One electron on the bare nuclei of CH₃Cl₂P (SMILES PC(Cl)Cl)

The 7 nuclei of CH₃Cl₂P are fixed by this idealized Z-matrix, in bohr and degrees:
P1
C2 P1 3.45
Cl3 C2 3.35 P1 106
Cl4 C2 3.35 P1 107 Cl3 120
H5 P1 2.65 C2 96 Cl3 −50
H6 P1 2.65 C2 97 Cl3 45
H7 C2 2.05 P1 113 H5 −170
One nonrelativistic electron in ℝ³ has H = −½Δ − Σ Zᵢ/rᵢ in atomic units. We enclose the deepest levels of this ion, CH₃Cl₂P⁵⁷⁺.

Bounds are rounded outwards (lower ones down, upper ones up). Percentages come from the printed numbers.

Near a nucleus Z, the other 6 attract by Φ + U₁ + U₂ + …, where the multipole Uₗ has the angular mean square (Mₗrˡ)²/(2l+1), so M₁ is the field. Its 1s level should be near e = −Z²/2 − Φ. Distances are shown rounded, but all sums use them unrounded.
P1: Φ = 6/3.45 + 17/5.43 + 17/5.47 + 2×1/2.65 + 1/4.65 ≈ 8.949, so e ≈ −121.449. The fields, 0.58 from Cl3, 0.57 from Cl4, 0.50 from C2, 0.14 from H5 and 2 more, combine to M₁ = 1.51; M₂ = 0.218 and M₃ = 0.060.
Cl3: Φ = 15/5.43 + 6/3.35 + 17/5.56 + 1/5.29 + 1/5.23 + 1/4.47 ≈ 8.212, so e ≈ −152.712. The fields, 0.55 from Cl4, 0.53 from C2, 0.51 from P1, 0.050 from H7 and 2 more, combine to M₁ = 1.51; M₂ = 0.274 and M₃ = 0.055.
Cl4: Φ = 15/5.47 + 6/3.35 + 17/5.56 + 1/5.80 + 1/7.49 + 1/4.46 ≈ 8.121, so e ≈ −152.621. The fields, 0.55 from Cl3, 0.53 from C2, 0.50 from P1, 0.050 from H7 and 2 more, combine to M₁ = 1.51; M₂ = 0.277 and M₃ = 0.056.

Cutting space into disjoint balls and their exterior, with Neumann conditions, lowers every level. For a nucleus alone in a ball of radius d, the slopes of hydrogen's regular s and p solutions at Zd give floors, in units of Z²: Cl (d = 0.9) has its first two levels above −0.501×289 and −0.126×289; P (d = 1) has its first two levels above −0.501×225 and −0.126×225; C (d = 0.7) has no level under −0.522×36; H (d = 0.5) has no level under −3.056. In Cl3's ball the others attract by at most Σ Z/(distance − 0.9) ≈ 15/4.53 + 6/2.45 + 17/4.66 + 1/4.39 + 1/4.33 + 1/3.57, which rounds up to 10.2. The exterior's potential is harmonic, so it is lowest on some ball's surface. For each ball, here are that attraction, the floors under its first two levels, and the floor under the potential on its surface.
ball | others | first | second | surface
P1 | 11.6 | −124.4 | −40.0 | −26.6
C2 | 19.6 | −38.4 | – | −28.2
Cl3 | 10.2 | −155.0 | −46.7 | −29.1
Cl4 | 10.1 | −154.9 | −46.6 | −29.0
H7 (the worst H) | 16.5 | −19.6 | – | −18.5
So at most 3 levels lie under ρ = −46.7, set by Cl3's second level, and the ground energy is at least −155, against −1682 for the united atom. The balls tried give no ρ a full hartree above the 1s levels of C, so those aren't enclosed.

With that count, Temple's lower bound lies about σ²/(−46.7 − e) under the energy of a trial function with variance σ². A plain 1s has σ² ≈ M₁²/Z² + 9M₂²/2Z⁴ + 45M₃²/Z⁶. The factor 1 + Σ Uₗ(1/(lZ²) + r/((l+1)Z)), over l ≤ L, cancels those multipoles and gains about 9M₁²/4Z⁴ + 15M₂²/2Z⁶ + 525M₃²/8Z⁸.
P1: σ² ≈ 1.51²/225 + 0.218²/11250 + 0.060²/253125 ≈ 0.010, and with every remainder bounded it is at most 0.011, costing 0.011/74.7 = 0.00015. Polarizing gains 0.00010 + 3.1×10⁻⁸ + 9.2×10⁻¹¹, and leaves σ² ≤ 5.0×10⁻⁶, 9.0×10⁻⁸, 7.4×10⁻⁸ for L = 1, 2, 3.
Cl3: σ² ≈ 1.51²/289 + 0.274²/18560 + 0.055²/536390 ≈ 0.0079, and with every remainder bounded it is at most 0.0080, costing 0.0080/106 = 7.5×10⁻⁵. Polarizing gains 6.1×10⁻⁵ + 2.3×10⁻⁸ + 2.8×10⁻¹¹, and leaves σ² ≤ 4.5×10⁻⁶, 3.4×10⁻⁸, 2.8×10⁻⁸ for L = 1, 2, 3.
Cl4: σ² ≈ 1.51²/289 + 0.277²/18560 + 0.056²/536390 ≈ 0.0079, and with every remainder bounded it is at most 0.0079, costing 0.0079/106 = 7.5×10⁻⁵. Polarizing gains 6.1×10⁻⁵ + 2.4×10⁻⁸ + 3.0×10⁻¹¹, and leaves σ² ≤ 4.6×10⁻⁶, 3.4×10⁻⁸, 2.7×10⁻⁸ for L = 1, 2, 3.

Lehmann's method treats the 3 functions together: if (H−λ)(H−ρ) is negative on the span of m of them, m levels lie between λ and ρ. Terms between sites are bounded by Cauchy–Schwarz. This and Ritz's upper bounds take 0.3 s of interval arithmetic. The table has each level's enclosure without polarization, its widths before rounding as L grows, and the best enclosure.
level | near | L=0 | widths at L=1, 2, 3 | best | width/Φ
1 | Cl3 | [−152.712163, −152.712087] | 4×10⁻⁸, 3×10⁻¹⁰, 2×10⁻¹⁰ | [−152.712149021, −152.712149020] | 1×10⁻⁸%
2 | Cl4 | [−152.621004, −152.620928] | 4×10⁻⁸, 3×10⁻¹⁰, 2×10⁻¹⁰ | [−152.620989810, −152.620989808] | 2×10⁻⁸%
3 | P1 | [−121.44896, −121.44882] | 7×10⁻⁸, 1×10⁻⁹, 9×10⁻¹⁰ | [−121.448925010, −121.448925008] | 2×10⁻⁸%

The Cl levels spread over at least 0.0911, from Cl3 up to Cl4. To more digits P1's e is in [−121.4488238, −121.4488237], so level 3 lies between 0.000101 and 0.000102 below it. The balls' −155 was 1.5% too low.